How small can Cf⁸³⁺ be?

Cf⁸³⁺ (phosphorus-like californium) has 15 electrons and a fixed nucleus, with H = Σᵢ(−½∇ᵢ² − 98/rᵢ) + W (continuum, nonrelativistic, atomic units), where W sums 1/rᵢⱼ over 105 pairs. What do bounds on energies prove about ⟨Σrᵢ⟩, ⟨Σrᵢ²⟩ and ⟨Σ1/rᵢ²⟩ in an exact ground state, of energy E?

Bounds are rounded outwards (lower ones down, upper ones up), as are the two percentages that pin ⟨Σ1/rᵢ²⟩. The gap and percentages come from the printed numbers.

The Hartree–Fock determinant [Ne] 3s² 3p³ ⁴S° gives E ≤ −20544. So for an observable A and any number t, a lower bound L on H + tA gives, in the ground state, t⟨A⟩ ≥ L − E ≥ L + 20544. Smearing the 15 electrons to Gaussians of width s lowers their repulsion, and their difference from a screening charge (charges q shaped like exp(−r²/a²)) has a positive Coulomb energy. Dropping that square gives Onsager's inequality W ≥ Σᵢu(rᵢ) − D, with u(r) = maxₛ[Σq erf(r/√(a² + s²))/r − 1/(√(2π)s)] and D = ΣΣqq′/√(π(a² + a′²)). That leaves independent electrons, whose lowest levels we add up. At t = 0, (q, a) = (1.8, 0.015), (6.9, 0.045), (6.3, 0.13) gives D ≤ 1379.84 (the unrounded sum of self-energies near 86.2, 422, 122 and cross terms near 295, 97.8, 357). At a few radii, with one term for each Gaussian and the smeared electron's self-energy last, adding the terms as rounded:

r | best s | u(r) | screened charge 98 − ru
0.01 | 0.011 | 100 + 165 + 54 − 36 = 283 | 95.2
0.02 | 0.014 | 75 + 156 + 54 − 28 = 257 | 92.9
0.05 | 0.024 | 35.6 + 115.1 + 51.3 − 16.6 = 185.4 | 88.7
0.1 | 0.045 | 17.9 + 67.2 + 43.9 − 8.9 = 120.1 | 86.0
0.2 | 0.091 | 9.0 + 34.3 + 29.1 − 4.4 = 68.0 | 84.4

Lower bounds on the filled levels of −½∇² − 98/r + u are 1s² −4533.80, 2s² −1028.84, 2p⁶ −1011.99, 3s² −431.72, 3p³ −425.12, so E ≥ −19336.02 − 1379.84 ≥ −20716. That gap, 172 or 0.84% of the upper bound's size, gets divided by t, so t can't be small, while a large t distorts the atom.

The virial theorem puts the kinetic energy at T ≤ 20716. Hardy's inequality gives ⟨Σ1/rᵢ²⟩ ≤ 8T ≤ 165728. Filling oscillator shells, 2 × 1.5 + 6 × 2.5 + 7 × 3.5 = 42.5, gives ⟨Σrᵢ²⟩ ≥ 42.5²/2T ≥ 0.043. Filling hydrogenic ones gives ⟨Σ1/rᵢ⟩ ≤ 2√((2/2 + 8/8 + 5/18)T) ≤ 435, so ⟨Σrᵢ⟩ ≥ 15²/435 ≥ 0.51. Adding tA to the one-electron potential, and refitting the screening, gives, around the best t:

A | t | L | ⟨A⟩
Σ1/rᵢ² | −0.015 | −21503 | ≤ 63934
Σ1/rᵢ² | −0.03 | −22416 | ≤ 62400
Σ1/rᵢ² | −0.07 | −25894 | ≤ 76429
Σ1/rᵢ² | 0.015 | −20026 | ≥ 34533
Σ1/rᵢ² | 0.03 | −19422 | ≥ 37400
Σ1/rᵢ² | 0.07 | −18087 | ≥ 35100
Σrᵢ | 1000 | −19622 | ≥ 0.92
Σrᵢ | 2000 | −18656 | ≥ 0.94
Σrᵢ | 5000 | −15969 | ≥ 0.91
Σrᵢ² | 5000 | −20158 | ≥ 0.077
Σrᵢ² | 10000 | −19736 | ≥ 0.080
Σrᵢ² | 20000 | −18991 | ≥ 0.077

With the term 10000r², (q, a) = (1.7, 0.015), (6.4, 0.045), (6.9, 0.087) gives D ≤ 1575.78 and, per electron, the lower bounds 1s² −4513.76, 2s² −969.29, 2p⁶ −963.57, 3d⁵ −282.47, so H + tA ≥ −18159.87 − 1575.78 ≥ −19736. Hence ⟨Σrᵢ²⟩ ≥ (−19736 + 20544)/10000 ≥ 0.080. Compared with t = 0, this filling has 5 more in 3d, with 2 fewer in 3s and 3 fewer in 3p.

With the term 2000r, (q, a) = (1.8, 0.015), (7.2, 0.047), (6, 0.091) gives D ≤ 1588.51 and, per electron, the lower bounds 1s² −4483.56, 2p⁶ −891.72, 2s² −889.94, 3d⁵ −193.90, so H + tA ≥ −17066.82 − 1588.51 ≥ −18656. Hence ⟨Σrᵢ⟩ ≥ (−18656 + 20544)/2000 ≥ 0.94.

The term −0.03/r² lowers the effective l of s states to √(¼ − 0.06) − ½ = −0.064. Then (q, a) = (1.8, 0.014), (6.6, 0.043), (6.5, 0.12) gives D ≤ 1422.39 and, per electron, the lower bounds 1s² −5201.71, 2s² −1101.73, 2p⁶ −1031.97, 3s² −451.50, 3p³ −430.62, so H + tA ≥ −20993.56 − 1422.39 ≥ −22416. Hence ⟨Σ1/rᵢ²⟩ ≤ (−22416 + 20544)/(−0.03) ≤ 62400.

For comparison, per electron in the determinant's (not canonical) orbitals:

subshell | ⟨1/r²⟩ | ⟨r⟩ | ⟨r²⟩
1s | 19033 | 0.0154 | 0.000317
2s | 2220 | 0.0636 | 0.00473
2p | 737 | 0.0536 | 0.00346
3s | 606 | 0.148 | 0.0249
3p | 201 | 0.139 | 0.0223
sum over all 15 | 48743 | 1.19 | 0.148

So ⟨Σ1/rᵢ²⟩, of which 1s supplies 78%, is pinned between 76% and 129% of the determinant's value. The bound on ⟨Σrᵢ⟩ reaches 79% (from T alone, 43%), and that on ⟨Σrᵢ²⟩, of which 3p supplies 45%, reaches 54% (from T alone, 29%). Neither gets an upper bound, since for t < 0 the energy is unbounded below.